Onsager's lower bound for Pa⁷⁰⁺

Pa⁷⁰⁺ (scandium-like protactinium) has 21 electrons and a fixed nucleus, with H = Σᵢ(−½∇ᵢ² − 91/rᵢ) + W (continuum, nonrelativistic, atomic units), where W sums 1/rᵢⱼ over 210 pairs. Bound its lowest energy E by replacing W with a one-electron potential.

Bounds are rounded outwards (lower ones down, upper ones up). Gaps and percentages come from the printed numbers.

The Hartree–Fock determinant [Ar] 3d³ ⁴F gives E ≤ −19609. Its repulsion, 1924, is a spherical Hartree energy of 2148 less X = 224 for exchange and self-interaction. Dropping W leaves hydrogenic shells with 2, 8 and 11 electrons, so E ≥ −91²(2/2 + 8/8 + 11/18) ≥ −21623.

Smear each electron into a unit cloud ∝ exp(−|x − xᵢ|²/s²). By Newton's theorem two clouds repel by at most 1/rᵢⱼ, and the 21 clouds minus any screening charge σ have positive Coulomb energy, a square that we drop. If σ is a sum of Gaussians with charges q and radii a,

W ≥ Σᵢu(rᵢ) − D,  u(r) = Σq erf(r/√(a² + s²))/r − 1/(√(2π)s),  D = ΣΣqq′/√(π(a² + a′²)).

The electrons are now independent, so E is at least the sum of the 21 lowest levels of −½∇² − 91/r + u, less D. One Gaussian, with q = 19.2, a = 0.079 and s = 0.03, makes u = 19.2 erf(r/√0.007141)/r − 1/(0.03√(2π)) and D = 19.2²/(0.079√(2π)) ≤ 1861.60. Sturm counts bound the levels from below, per electron: 1s² −3901.62, 2s² −838.68, 2p⁶ −827.22, 3s² −342.77, 3p⁶ −335.15, 3d³ −317.57, so E ≥ −18093.07 − 1861.60 ≥ −19955.

Mean radii run from 0.017 to 0.16, so let each electron take, at each r, the allowed s that makes u largest. Each row refits the parameters (the first four rows start from the later ones), and its gap is measured from −19609.

Gaussians in σ | total charge | allowed widths | E ≥ | gap | gap/X | seconds
1 | 19.2 | 0.03 | −19955 | 346 | 1.54 | 0.5
3 | 21.1 | 0.028 | −19916 | 307 | 1.37 | 0.4
3 | 21.19 | 0.019, 0.049 | −19845 | 236 | 1.05 | 0.5
3 | 21.1 | 0.015, 0.027, 0.056 | −19828 | 219 | 0.978 | 0.5
1 | 18.2 | all | −19887 | 278 | 1.24 | 0.3
2 | 20.7 | all | −19816 | 207 | 0.924 | 0.4
3 | 21 | all | −19811 | 202 | 0.902 | 1

Of the first row's gap, more Gaussians alone remove 11%, free widths alone 20%, and both 42%.

With the single width 0.028, (q, a) = (1, 0.03), (6.8, 0.048), (13.3, 0.13) gives D ≤ 1924.91 and, per electron, the lower bounds 1s² −3883.80, 2s² −836.92, 2p⁶ −822.86, 3s² −338.42, 3p⁶ −331.14, 3d³ −316.14, so E ≥ −17990.70 − 1924.91 ≥ −19916.

The last row's (q, a) = (1.9, 0.017), (7, 0.049), (12.1, 0.14) gives D ≤ 2018.51 (the unrounded sum of self-energies near 84.7, 399, 417 and cross terms near 289, 184, 644). At a few radii, with one term for each Gaussian and the smeared electron's self-energy last, adding the terms as rounded:

r | best s | u(r) | screened charge 91 − ru
0.01 | 0.012 | 96 + 155 + 97 − 33 = 315 | 87.9
0.02 | 0.014 | 76 + 147 + 96 − 28 = 291 | 85.2
0.05 | 0.024 | 37.4 + 112.7 + 92.3 − 16.6 = 225.8 | 79.7
0.1 | 0.042 | 19.0 + 68.0 + 80.7 − 9.5 = 158.2 | 75.2
0.2 | 0.079 | 9.5 + 34.9 + 55.8 − 5.0 = 95.2 | 72.0

Its lowest levels, beside those of the bare nucleus:

subshell | electrons | −91²/2n² | level ≥ | running sum
1s | 2 | −4141 | −3841.98 | −7683.96
2s | 2 | −1035 | −831.25 | −9346.46
2p | 6 | −1035 | −814.22 | −14231.78
3s | 2 | −460 | −332.99 | −14897.76
3p | 6 | −460 | −325.72 | −16852.08
3d | 3 | −460 | −313.31 | −17792.01

So E ≥ −17792.01 − 2018.51 ≥ −19811, and the gap of 202 is 1.0% of the upper bound's size and 10% of the repulsion. Deleting each Gaussian in turn, without refitting, costs 75, 404 and 418.

Evaluating each step in the determinant splits the gap (uncertified):

source | first row | last row
smearing | 172.7 | 91.2
square: clouds about their spherical mean | 132.7 | 108.5
square: that mean minus σ | 36.3 | 0.2
the rest: orbital relaxation, mesh and rounding | 4.3 | 2.1

The hole energy, u minus the potential of σ, stands in for exchange. Per electron:

orbital | ⟨r⟩ | s there | exchange | hole energy | ratio
1s | 0.017 | 0.013 | −31.9 | −48.3 | 1.5
2s | 0.069 | 0.030 | −12.4 | −21.8 | 1.8
2p | 0.058 | 0.026 | −12.4 | −24.7 | 2.0
3s | 0.16 | 0.063 | −5.71 | −10.7 | 1.9
3p | 0.15 | 0.060 | −5.34 | −11.5 | 2.2
3d | 0.13 | 0.052 | −5.96 | −12.2 | 2.0

Summed over the determinant's electrons, hole energies overshoot exchange by 33, 93 and 66 in shells n = 1, 2 and 3. The gap is 65% of the 3d orbital's binding energy, 310.